Cutting a C₁₉H₁₃ radical with four hexagons into fragments: lower bounds in the Hubbard model

The molecule is C₁₉H₁₃, with the SMILES [CH2]C(=C)c1cc2cccc3ccc4cccc1c4c32. Its 19 carbons, numbered in that order, have one π orbital each, and the 22 bonds are 1–2–3, 4–5–…–19, 2–4, 4–17, 6–19, 10–19 and 13–18. The Hamiltonian is H = −t Σ hᵢⱼ + U Σ nᵢ↑nᵢ↓, where hᵢⱼ = Σσ (c†ᵢσ cⱼσ + h.c.) hops along a bond. Here t = 1 and U = 8, so energies are in units of t.

We bound E₀, the lowest energy of this finite lattice model with 19 π electrons, using interacting pieces of at most six atoms.

Bounds are rounded outwards (lower ones down, upper ones up). Gaps and percentages come from the printed numbers.

From above, the best determinant found gives −5.375 and a matrix-product state of bond dimension 200 gives E₀ ≤ −6.842, with a hopping energy of −13.0. For a lower bound, put xᵢ = nᵢ − 1 and qᵢ = xᵢ²/2. Since Σxᵢ = 0, the on-site terms equal 8Σqᵢ. If H is cut into pieces, E₀ is at least the sum of their lowest eigenvalues, each taken over all electron numbers N and spins S (Anderson's bound).

Start with the bonds. Each term is shared equally among those of the 22 pieces that contain it. Like pieces share a row.

piece | how many | N, S | energy ≥
−h₁₂ + 8q₁ + (8/3)q₂ | 2 | 2, 0 | −0.6667
−h₂₄ + (8/3)(q₂ + q₄) | 7 | 2, 0 | −1.0704
−h₄₅ + (8/3)q₄ + 4q₅ | 8 | 2, 0 | −0.9368
−h₇₈ + 4(q₇ + q₈) | 5 | 2, 0 | −0.8285

So E₀ ≥ −2×0.6667 − 7×1.0704 − 8×0.9368 − 5×0.8285 = −20.4631. The pieces' ground states disagree: ⟨q₂⟩ is 0.050 in {1, 2} but 0.111 in {2, 4} (the symmetry-averaged trial state has 0.048). Moving a little of a term to the piece where it contributes the higher energy raises the sum.

The next table tunes the shares, then adds a free-electron piece that spans the whole graph (its minimum is −Σ|one-electron levels|), and then lets overlapping pieces trade terms Sᵢ·Sⱼ, xᵢxⱼ and longer hops that cancel in the sum. A piece that lies inside a larger one is dropped. A linking piece is a bond that those rings miss, with its neighbours if that makes at most six.

pieces | how many | atoms in each | equal | tuned | free piece | trades | gap/hopping energy | seconds
bonds | 22 | 2 | −20.47 | −20.15 | −17.93 | −17.93 | 85% | 5.0
stars (an atom and its neighbours) | 17 | 3–4 | −11.13 | −8.72 | −8.72 | −8.61 | 14% | 8.2
connected triples | 33 | 3 | −12.71 | −10.77 | −10.77 | −10.71 | 30% | 19
hexagons with linking pieces | 5 | 6 | −9.11 | −8.77 | −8.77 | −8.73 | 15% | 18
connected sets of four | 57 | 4 | −12.37 | −8.43 | −8.43 | −8.15 | 10% | 140
bonds with all their neighbours | 20 | 4–6 | −10.63 | −7.95 | −7.95 | −7.72 | 6.8% | 120

For the bonds with all their neighbours, the three steps remove 71%, 0% and 6% of the equal shares' gap. The stars end above the hexagons with linking pieces, although the latter have up to six atoms.

Here is a whole certificate on the stars, with the shares from the column “tuned” rounded. A piece's slack is its mean in the trial state less its bound.

piece | copies | N, S | energy ≥ | slack
−(h₁₂ + h₂₃) − 0.6h₂₄ + 8(q₁ + q₂ + q₃) − 0.1q₄ | 1 | 4, 1 | −0.869 | 0.031
−0.4h₂₄ − 0.7h₄₅ − 0.5h₄,₁₇ + 7.3q₄ + 1.8q₅ + 0.2q₁₇ | 1 | 4, 1 | −0.637 | 0.148
−0.3(h₄₅ + h₅₆) + 0.6q₄ + 4.5q₅ − 0.1q₆ | 1 | 2, 0 or 4, 0 | −0.245 | 0.070
−0.5(h₄,₁₇ + h₁₇,₁₈) − 0.6h₁₆,₁₇ + 0.2q₄ + 1.4q₁₆ + 7.6q₁₇ + 0.3q₁₈ | 1 | 4, 1 | −0.606 | 0.160
−0.7h₅₆ − 0.6h₆₇ − 0.5h₆,₁₉ + 1.7q₅ + 8q₆ + 1.3q₇ − 0.1q₁₉ | 1 | 4, 1 | −0.682 | 0.178
−0.4(h₆₇ + h₇₈) − 0.1q₆ + 5.7q₇ + 0.8q₈ | 1 | 3, 1/2 | −0.335 | 0.075
−0.5(h₆,₁₉ + h₁₀,₁₉ + h₁₈,₁₉) + 0.2q₆ + 0.4q₁₀ + 0.5q₁₈ + 7.6q₁₉ | 1 | 4, 1 | −0.574 | 0.169
−0.6(h₇₈ + h₈₉) + q₇ + 6.4q₈ + 0.8q₉ | 1 | 3, 1/2 | −0.578 | 0.112
−0.4(h₈₉ + h₉,₁₀) + 0.8q₈ + 5.8q₉ − 0.1q₁₀ | 1 | 3, 1/2 | −0.330 | 0.073
−0.6(h₉,₁₀ + h₁₀,₁₁) − 0.5h₁₀,₁₉ + 1.4q₉ + 7.8q₁₀ + q₁₁ − 0.1q₁₉ | 1 | 4, 1 | −0.646 | 0.159
−0.4h₁₀,₁₁ − 0.5h₁₁,₁₂ − 0.1q₁₀ + 5.8q₁₁ + 1.2q₁₂ | 1 | 2, 0 or 4, 0 | −0.395 | 0.077
−0.5h₁₁,₁₂ − 0.4h₁₂,₁₃ + 1.2q₁₁ + 5.7q₁₂ − 0.1q₁₃ | 1 | 2, 0 or 4, 0 | −0.400 | 0.079
−0.6(h₁₂,₁₃ + h₁₃,₁₄) − 0.5h₁₃,₁₈ + 1.1q₁₂ + 7.9q₁₃ + 1.4q₁₄ − 0.1q₁₈ | 1 | 4, 1 | −0.635 | 0.159
−0.4(h₁₃,₁₄ + h₁₄,₁₅) − 0.1q₁₃ + 5.7q₁₄ + 0.8q₁₅ | 1 | 3, 1/2 | −0.335 | 0.075
−0.5(h₁₃,₁₈ + h₁₇,₁₈ + h₁₈,₁₉) + 0.3(q₁₃ + q₁₇) + 7.3q₁₈ + 0.6q₁₉ | 1 | 4, 1 | −0.587 | 0.173
−0.6h₁₄,₁₅ − 0.5h₁₅,₁₆ + 0.9q₁₄ + 6.4q₁₅ + 0.8q₁₆ | 1 | 3, 1/2 | −0.502 | 0.098
−0.5h₁₅,₁₆ − 0.4h₁₆,₁₇ + 0.8q₁₅ + 5.8q₁₆ − 0.1q₁₇ | 1 | 2, 0 or 4, 0 | −0.421 | 0.098

So E₀ ≥ −0.869 − 0.637 − 0.245 − 0.606 − 0.682 − 0.335 − 0.574 − 0.578 − 0.330 − 0.646 − 0.395 − 0.400 − 0.635 − 0.335 − 0.587 − 0.502 − 0.421 = −8.777. The slacks add up to 1.934, which is this certificate's gap up to rounding, and 9% of that lies in the piece on {5, 6, 7, 19}. The best entry in the table of all the cuts gives −7.72 ≤ E₀ ≤ −6.842.